Bose–Hubbard model on the simple cubic lattice at filling 3/2

Each site of the infinite simple cubic lattice holds any number of bosons, n = b†b. A site has 6 neighbours.
H = −Σ_⟨ij⟩ K_ij + Σ u_i, with K_ij = b_i†b_j + h.c. and u = 20n(n − 1).
Bound e, the lowest energy per site at mean density ⟨n⟩ = 3/2.

Bounds and percentage ranges are rounded outwards (lower ends down, upper ends up). Gaps and other percentages come from the printed numbers.

Anderson's bound writes H as a sum of overlapping cluster Hamiltonians h, each at least its lowest level. A chemical potential handles the density: replacing u by v = u − 31n shifts e by −46.5. Each h conserves N = Σ n, so small N can be diagonalized (levels at or near the minimum are rounded down, to certified floors). For the tail of large N, h is bounded by a sum of one-site floors, since ±K_ij ≤ n_i + n_j.
A bond has h = −K₁₂ + (1/6)(v₁ + v₂). On |2, 1⟩, |3, 0⟩ (symmetrized) it is [−65/6, −√3; −√3, 9/2]. For N = 0…4 the lowest levels are 0, −6.167, −10.887, −11.0266, −8.829. For whole n the floor is (10/3)n² − 9.5n ≥ 8n − 22.5 on each end, so h ≥ 8N − 45, which is at least −5 from N = 5 on. So e ≥ 46.5 + 3 × (−11.0266) ≥ 13.420.

For the star of bonds around a site, let h be 0.55u − 21.1n at the centre, plus the mean of 0.45u − 16.9n − 3K over its 6 neighbours. For N = 0…13 the lowest levels are 0, −21.182, −24.732, −28.024, −31.119, −34.03, −36.743, −39.191, −40.602, −41.274, −41.5653, −41.551, −41.235, −40.558, and none is below −39.292 from there to N = 16. For whole n the floor is 11n² − 35.1n ≥ 3n − 32.2 on the centre and 1.5n² − (289/60)n ≥ 3n − 9.95 on each of 6 tips, so h ≥ 3N − 91.9, which is at least −40.9 from N = 17 on. The stars add up to H with u replaced by u − 38n, so e ≥ 57 − 41.5653 ≥ 15.434.

Trial states bound e from above. The best Gutzwiller product of one-site states that was found has probabilities P(0), P(1), … ≈ 0.007, 0.503, 0.474, 0.016, <0.001, … with |⟨b⟩| = 0.90. From its unrounded amplitudes, on-site energy 20.9479 and hopping −4.9116 give e ≤ 16.037. Products of clusters of 2 sites, holding 1/6 of the bonds, give 16.006. Those of 4 sites, holding 1/3 of the bonds, give 15.974.

In the table, a cluster's bonds first have equal weights within a class, each with its share of its ends. Then each u, n and bond gets its own weight. The chemical potential is optimized for every entry. Sectors up to the listed N are certified one by one, on symmetric states, which hold the lowest level by Perron–Frobenius. Gaps from the reweighted bounds to 15.974 are relative to T = 4.97, the size of the hopping energy in the cluster product.
clusters | sites | N ≤ | states in the largest sector | e ≥ (equal) | e ≥ (reweighted) | gap | seconds
bonds | 2 | 24 | 13 | 13.420 | 13.420 | 51% | 0.08
4-rings | 4 | 10 | 47 | 14.790 | 14.790 | 24% | 0.06
two 4-rings on one bond | 6, 6 | 15 | 3936 | 15.118 | 15.189 | 16% | 2
stars | 7 | 17 | 797 | 15.435 | 15.442 | 11% | 0.5

Once averaged over the lattice's symmetries, a state has the same ⟨n⟩, ⟨u⟩ and ⟨K⟩ throughout each class, and reweighting exploits that. The optimum of the equally weighted stars has these uncertified averages:
part | averages | its best share of the class's u or K
α: 1 site of degree 6 | ⟨n⟩ = 1.51, ⟨u⟩ = 21.24 | 0.55
β: 6 sites of degree 1 | ⟨n⟩ = 1.49, ⟨u⟩ = 20.58 | 0.45
6 bonds α–β | ⟨K⟩ = 1.83 | 1.00
After reweighting, ⟨u⟩ = 20.91 on sites and ⟨K⟩ = 1.82 on bonds. Leaving the weights of n or of u unoptimized gives 15.436 or 15.436. With all weights free, also making equivalent sites agree on every P(n) up to n = 5 adds nothing visible. At the reweighted optimum (15.442) the 7-site cluster has N = 10 and 11 with weights 0.50 and 0.50, and P(n) ≈ 0.008, 0.500, 0.477, 0.015, <0.001, … on a site of degree 6, against 0.007, 0.503, 0.474, 0.016, <0.001, … in the cluster product. Thus 15.442 ≤ e ≤ 15.974, and the Gutzwiller bound is too high by 1.2% to 12% of T.

With the hopping scaled by s, using reweighted stars:
s | e ≥ | Gutzwiller e ≤ | its largest |⟨b⟩|
1/4 | 19.053 | 19.192 | 0.76
1/2 | 17.967 | 18.263 | 0.81
3/4 | 16.758 | 17.209 | 0.86
5/4 | 14.031 | 14.757 | 0.94
3/2 | 12.537 | 13.381 | 0.97
2 | 9.339 | 10.388 | 1.02
As e is concave in s, the true hopping energy at s = 1 is at least (9.339 − 15.974)/1 = −6.635 and at most (15.974 − 19.053)/0.75 < −4.105.